Temple's inequality for hard-core bosons on an open chain of four sites

The bonds ⟨ij⟩ are 1–2, 2–3, 3–4. N bosons, at most one to a site, have H = Σ [V nᵢnⱼ − t(bᵢ†bⱼ + bⱼ†bᵢ)]. Enclose the lowest eigenvalue E₀ for
  (a) N = 2; t = 1; V = 3 on 2–3 and 8 elsewhere
  (b) N = 2; t = 1; V = −4
  (c) N = 2; t = 1; V = 4
  (d) N = 2; t = 1 on 2–3 and 2 elsewhere; V = 4

Bounds on energies and overlaps are rounded outwards (lower ones down, upper ones up). Percentages come from the rounded numbers as printed.

(a) No off-diagonal element is positive, so by Perron–Frobenius some ground state is nonnegative and has every symmetry. Up to the site permutation (1 4)(2 3), the amplitudes (with their weights) are ψ₁ on 1100 (2), ψ₂ on 1010 (2), ψ₃ on 1001 (1), ψ₄ on 0110 (1). The weight w counts the configurations that share an amplitude. H is symmetric for the squared norm Σ wψ², and ⟨H⟩ = Σ wψ(Hψ)/Σ wψ². On the amplitudes, H acts as
  (Hψ)₁ = 8ψ₁ − ψ₂
  (Hψ)₂ = −ψ₁ − ψ₃ − ψ₄
  (Hψ)₃ = −2ψ₂
  (Hψ)₄ = −2ψ₂ + 3ψ₄

Delete row and column 2. What is left maps (1, 1, 1) to (8, 0, 3), so none of its levels is below the smallest entry-by-entry ratio of the second vector to the first (Barta). By interlacing, the second level of these equations is at least β = 0. Then ⟨(H − E₀)(H − β)⟩ ≥ 0 gives E₀ ≥ ⟨H⟩ − σ²/(β − ⟨H⟩), for a state of variance σ² with ⟨H⟩ < β (Temple), while E₀ ≤ ⟨H⟩.

ψ = (0, 3, 4, 1) has Hψ = (−3, −5, −6, −3), and
  ⟨ψ|ψ⟩ = 18 + 16 + 1 = 35
  ⟨ψ|Hψ⟩ = −30 − 24 − 3 = −57
  ⟨Hψ|Hψ⟩ = 18 + 50 + 36 + 9 = 113
So ⟨H⟩ = −57/35 ≤ −1.6285 and σ² = 113/35 − (57/35)² ≈ 0.5763. In terms of the three sums, Temple's bound is (β⟨ψ|Hψ⟩ − ⟨Hψ|Hψ⟩)/(β⟨ψ|ψ⟩ − ⟨ψ|Hψ⟩), so E₀ ≥ [−113]/[57] = −113/57 ≥ −1.9825.

ψ = (1, 10, 12, 4) has Hψ = (−2, −17, −20, −8), and
  ⟨ψ|ψ⟩ = 2 + 200 + 144 + 16 = 362
  ⟨ψ|Hψ⟩ = −4 − 340 − 240 − 32 = −616
  ⟨Hψ|Hψ⟩ = 8 + 578 + 400 + 64 = 1050
So ⟨H⟩ = −616/362 = −308/181 ≤ −1.7016 and σ² = 1050/362 − (616/362)² ≈ 0.0049. Then E₀ ≥ [−1050]/[616] = −75/44 ≥ −1.7046. This state's squared overlap with the ground state is at least (β − ⟨H⟩)/(β − E₀) (Eckart), and so by the lower bound at least 0.998.

Hence −1.7046 ≤ E₀ ≤ −1.7016, a gap of 0.18% of the trial energy's depth below the best unsymmetrized configuration (at 0). Numerically (uncertified) E₀ ≈ −1.70284, so the lower bound has 59% of the slack.

(b) Now
  (Hψ)₁ = −4ψ₁ − ψ₂
  (Hψ)₂ = −ψ₁ − ψ₃ − ψ₄
  (Hψ)₃ = −2ψ₂
  (Hψ)₄ = −2ψ₂ − 4ψ₄

Delete row and column 2. What is left maps (1, 1, 1) to (−4, 0, −4), so β = −4.

ψ = (2, 1, 0, 3) has Hψ = (−9, −5, −2, −14), and
  ⟨ψ|ψ⟩ = 8 + 2 + 9 = 19
  ⟨ψ|Hψ⟩ = −36 − 10 − 42 = −88
  ⟨Hψ|Hψ⟩ = 162 + 50 + 4 + 196 = 412
So ⟨H⟩ = −88/19 ≤ −4.6315 and σ² = 412/19 − (88/19)² ≈ 0.2327. Then E₀ ≥ [−4·(−88) − 412]/[−4·19 + 88] = −5.

ψ = (7, 5, 2, 14) has Hψ = (−33, −23, −10, −66), and
  ⟨ψ|ψ⟩ = 98 + 50 + 4 + 196 = 348
  ⟨ψ|Hψ⟩ = −462 − 230 − 20 − 924 = −1636
  ⟨Hψ|Hψ⟩ = 2178 + 1058 + 100 + 4356 = 7692
So ⟨H⟩ = −1636/348 = −409/87 ≤ −4.7011 and σ² = 7692/348 − (1636/348)² ≈ 0.0026. Then E₀ ≥ [−4·(−1636) − 7692]/[−4·348 + 1636] = −287/61 ≥ −4.7050. This state's squared overlap with the ground state is at least 0.994.

Hence −4.7050 ≤ E₀ ≤ −4.7011, a gap of 0.56% of the trial energy's depth below the best unsymmetrized configuration (at −4). Numerically E₀ ≈ −4.70156, so the lower bound has 88% of the slack.

(c) Now
  (Hψ)₁ = 4ψ₁ − ψ₂
  (Hψ)₂ = −ψ₁ − ψ₃ − ψ₄
  (Hψ)₃ = −2ψ₂
  (Hψ)₄ = −2ψ₂ + 4ψ₄

Delete row and column 2. What is left maps (1, 1, 1) to (4, 0, 4), so β = 0.

ψ = (1, 3, 4, 1) has Hψ = (1, −6, −6, −2), and
  ⟨ψ|ψ⟩ = 2 + 18 + 16 + 1 = 37
  ⟨ψ|Hψ⟩ = 2 − 36 − 24 − 2 = −60
  ⟨Hψ|Hψ⟩ = 2 + 72 + 36 + 4 = 114
So ⟨H⟩ = −60/37 ≤ −1.6216 and σ² = 114/37 − (60/37)² ≈ 0.4514. Then E₀ ≥ [−114]/[60] = −19/10 = −1.9.

ψ = (2, 11, 13, 4) has Hψ = (−3, −19, −22, −6), and
  ⟨ψ|ψ⟩ = 8 + 242 + 169 + 16 = 435
  ⟨ψ|Hψ⟩ = −12 − 418 − 286 − 24 = −740
  ⟨Hψ|Hψ⟩ = 18 + 722 + 484 + 36 = 1260
So ⟨H⟩ = −740/435 = −148/87 ≤ −1.7011 and σ² = 1260/435 − (740/435)² ≈ 0.0026. Then E₀ ≥ [−1260]/[740] = −63/37 ≥ −1.7028. This state's squared overlap with the ground state is at least 0.999.

Hence −1.7028 ≤ E₀ ≤ −1.7011, a gap of 0.10% of the trial energy's depth below the best unsymmetrized configuration (at 0). Numerically E₀ ≈ −1.70156, so the lower bound has 73% of the slack.

(d) Now
  (Hψ)₁ = 4ψ₁ − ψ₂
  (Hψ)₂ = −ψ₁ − 2ψ₃ − 2ψ₄
  (Hψ)₃ = −4ψ₂
  (Hψ)₄ = −4ψ₂ + 4ψ₄

Delete row and column 2. What is left maps (1, 1, 1) to (4, 0, 4), so β = 0.

ψ = (0, 2, 2, 1) has Hψ = (−2, −6, −8, −4), and
  ⟨ψ|ψ⟩ = 8 + 4 + 1 = 13
  ⟨ψ|Hψ⟩ = −24 − 16 − 4 = −44
  ⟨Hψ|Hψ⟩ = 8 + 72 + 64 + 16 = 160
So ⟨H⟩ = −44/13 ≤ −3.3846 and σ² = 160/13 − (44/13)² ≈ 0.8521. Then E₀ ≥ [−160]/[44] = −40/11 ≥ −3.6364.

ψ = (2, 13, 15, 7) has Hψ = (−5, −46, −52, −24), and
  ⟨ψ|ψ⟩ = 8 + 338 + 225 + 49 = 620
  ⟨ψ|Hψ⟩ = −20 − 1196 − 780 − 168 = −2164
  ⟨Hψ|Hψ⟩ = 50 + 4232 + 2704 + 576 = 7562
So ⟨H⟩ = −2164/620 = −541/155 ≤ −3.4903 and σ² = 7562/620 − (2164/620)² ≈ 0.0144. Then E₀ ≥ [−7562]/[2164] = −3781/1082 ≥ −3.4945. This state's squared overlap with the ground state is at least 0.998.

Hence −3.4945 ≤ E₀ ≤ −3.4903, a gap of 0.12% of the trial energy's depth below the best unsymmetrized configuration (at 0). Numerically E₀ ≈ −3.49213, so the lower bound has 56% of the slack.